A particle in a polyiamond of 43 triangles

·· ▲A ▼B ▲C ·· ·· ·· ▲D ▼E ▲F ·· ··
·· ·· ▲G ▼H ▲I ▼J ▲K ▼L ▲M ·· ·· ··
·· ▲N ▼O ▲P ▼Q ▲R ▼S ▲T ·· ·· ·· ··
▲U ▼V ▲W ▼X ▲Y ▼Z ▲a ▼b ▲c ▼d ▲e ▼f
·· ▲g ▼h ▲i ▼j ▲k ▼l ▲m ▼n ·· ·· ··
·· ·· ·· ·· ·· ▼o ·· ▼p ▲q ·· ·· ··

These equilateral triangles of side 1 are joined along their common edges. Bound the lowest eigenvalue λ₁ of the continuum −∇² with hard walls. How much must be known about the higher levels?

Bounds are rounded outwards (lower ones down, upper ones up), and the tabulated levels μ are rounded down and Ritz values up. Gaps come from the printed bounds.

The area is 43√3/4, so Faber–Krahn gives λ₁ ≥ 0.9757. Along the three lattice directions, chord lengths ℓ are at most (6, 6, 5) in Z; (6, 5, 4) in R and Y; (6, 4, 4) in H, I, Q and X. Each chord costs at least π²/ℓ², |∇ψ|² is 2/3 of the three squared derivatives' sum, and no triangle, listed or not, has a smaller Σ1/ℓ² than the first, so λ₁ ≥ (2π²/3)(1/36 + 1/36 + 1/25) ≥ 0.6287.

Crouzeix–Raviart functions are linear on each triangle and match only at edge midpoints. Their lowest level μ obeys μu = 16u − 4s, where s sums u over the other edges of an edge's two triangles. By Collatz–Wielandt, the largest s/u for any positive u on the 50 inner edges bounds μ from below:

edge | u | s | s/u ≤
AB | 2 | 6 | 3.000
BC | 6 | 2 + 20 = 22 | 3.667
CH | 20 | 6 + 26 + 41 = 73 | 3.650
DE | 5 | 13 + 2 = 15 | 3.000
DL | 13 | 5 + 29 + 12 = 46 | 3.539
EF | 2 | 5 | 2.500
GH | 26 | 20 + 34 + 41 = 95 | 3.654
GO | 34 | 26 + 34 + 64 = 124 | 3.648
HI | 41 | 20 + 26 + 38 + 67 = 151 | 3.683
IJ | 38 | 41 + 67 + 32 = 140 | 3.685
IQ | 67 | 41 + 38 + 82 + 86 = 247 | 3.687
JK | 32 | 38 + 29 + 49 = 116 | 3.625
KL | 29 | 13 + 32 + 49 + 12 = 106 | 3.656
KS | 49 | 32 + 29 + 74 + 45 = 180 | 3.674
LM | 12 | 13 + 29 = 42 | 3.500
NO | 34 | 34 + 27 + 64 = 125 | 3.677
NV | 27 | 34 + 20 + 45 = 99 | 3.667
OP | 64 | 34 + 34 + 82 + 84 = 234 | 3.657
PQ | 82 | 67 + 64 + 84 + 86 = 301 | 3.671
PX | 84 | 64 + 82 + 72 + 90 = 308 | 3.667
QR | 86 | 67 + 82 + 74 + 93 = 316 | 3.675
RS | 74 | 49 + 86 + 93 + 45 = 273 | 3.690
RZ | 93 | 86 + 74 + 95 + 88 = 343 | 3.689
ST | 45 | 49 + 74 + 42 = 165 | 3.667
Tb | 42 | 45 + 66 + 42 = 153 | 3.643
UV | 20 | 27 + 45 = 72 | 3.600
VW | 45 | 27 + 20 + 72 + 46 = 165 | 3.667
WX | 72 | 84 + 45 + 46 + 90 = 265 | 3.681
Wh | 46 | 45 + 72 + 21 + 31 = 169 | 3.674
XY | 90 | 84 + 72 + 95 + 78 = 329 | 3.656
YZ | 95 | 93 + 90 + 78 + 88 = 349 | 3.674
Yj | 78 | 90 + 95 + 45 + 57 = 287 | 3.680
Za | 88 | 93 + 95 + 66 + 70 = 324 | 3.682
ab | 66 | 42 + 88 + 70 + 42 = 242 | 3.667
al | 70 | 88 + 66 + 56 + 48 = 258 | 3.686
bc | 42 | 42 + 66 + 20 + 24 = 152 | 3.620
cd | 20 | 42 + 24 + 6 = 72 | 3.600
cn | 24 | 42 + 20 + 26 = 88 | 3.667
de | 6 | 20 + 2 = 22 | 3.667
ef | 2 | 6 | 3.000
gh | 21 | 46 + 31 = 77 | 3.667
hi | 31 | 46 + 21 + 45 = 112 | 3.613
ij | 45 | 78 + 31 + 57 = 166 | 3.689
jk | 57 | 78 + 45 + 56 + 31 = 210 | 3.685
kl | 56 | 70 + 57 + 31 + 48 = 206 | 3.679
ko | 31 | 57 + 56 = 113 | 3.646
lm | 48 | 70 + 56 + 26 + 22 = 174 | 3.625
mn | 26 | 24 + 48 + 22 = 94 | 3.616
mp | 22 | 48 + 26 + 6 = 80 | 3.637
pq | 6 | 22 | 3.667

So μ ≥ 16 − 4×273/74 = 46/37, from RS. Liu's bound 1/λ₁ ≤ 1/μ + (0.1893h)² allows for what such functions miss on triangles of side h. With h = 1 it gives λ₁ ≥ 1.190. From above, take a continuous piecewise linear ψ with these values on the lattice with h = 1/2, where dots lie on the wall:

         ·   ·   ·               ·   ·   ·
       ·   0   0   ·           ·   0   0   ·
     ·   ·   ·   2   ·   ·   ·   1   ·   ·   ·
           ·   5   7   7   6   3   1   ·
         ·   7  12  14  12   8   ·   ·   ·
       ·   7  13  17  18  15   8   ·
     ·   5  12  17  20  19  14   8   ·   ·   ·   ·   ·
   ·   2   8  14  18  19  17  12   6   2   0   0   ·
 ·   ·   ·   8  13  15  15  12   8   4   ·   ·   ·
       ·   2   6   8   9   8   6   4   ·
     ·   ·   ·   ·   ·   3   ·   2   ·
                       ·   ·   ·   0   ·
                         ·       ·   ·   ·

With Σψ² = 6013 and Σψψ′ = 16307 over neighbouring pairs, λ₁ ≤ 32(18039 − 16307)/(18039 + 16307) ≤ 1.614. On finer meshes, the same two methods give:

h | edges | μ | lower | upper | gap/upper | time
1/2 | 229 | 1.4319 | 1.413 | 1.602 | 12% | 10 ms
1/4 | 974 | 1.475 | 1.470 | 1.538 | 4.4% | 20 ms
1/8 | 4012 | 1.4926 | 1.491 | 1.517 | 1.7% | 60 ms
1/16 | 16280 | 1.49926 | 1.4989 | 1.5086 | 0.64% | 1.0 s (also bounding λ₂ to λ₅)

The finest mesh also proves λ₂ ≥ ρ = 3.37. For a normalized trial state u of energy Λ < ρ and a field σ with div σ = −Λu, let η² = ∫|σ − ∇u|². Lehmann–Goerisch gives 1/λ₁ ≤ 1/Λ + ρη²/(Λ²(ρ − Λ)).

degree | triangles | η² | lower | upper Λ | gap/upper | time
2 | 172 | 0.018 | 1.484 | 1.517 | 2.2% | 10 ms
4 | 172 | 0.00433 | 1.4986 | 1.50645 | 0.52% | 20 ms
2 | 392, graded | 0.0025 | 1.5014 | 1.5060 | 0.31% | 20 ms
4 | 612, graded | 2.1×10⁻⁵ | 1.503721 | 1.503759 | 0.0025% | 80 ms

Keep degree 4 without grading, whose lowest Ritz values are 1.5065, 3.392, 4.007 and 5.856. With n states, ρ must bound level n + 1 and exceed the n-th of these.

n | source of ρ | ρ | λ₁ ≥ | gap/1.5065
1 | two equal discs (Krahn–Szegő) | 1.95 | 1.487 | 1.3%
1 | h = 1/2 | 3.09 | 1.4980 | 0.56%
1 | h = 1/4 | 3.28 | 1.4984 | 0.54%
1 | h = 1/16 | 3.37 | 1.4986 | 0.52%
2 | h = 1/16 | 3.98 | 1.4994 | 0.47%
4 | h = 1/16 | 6.78 | 1.5008 | 0.38%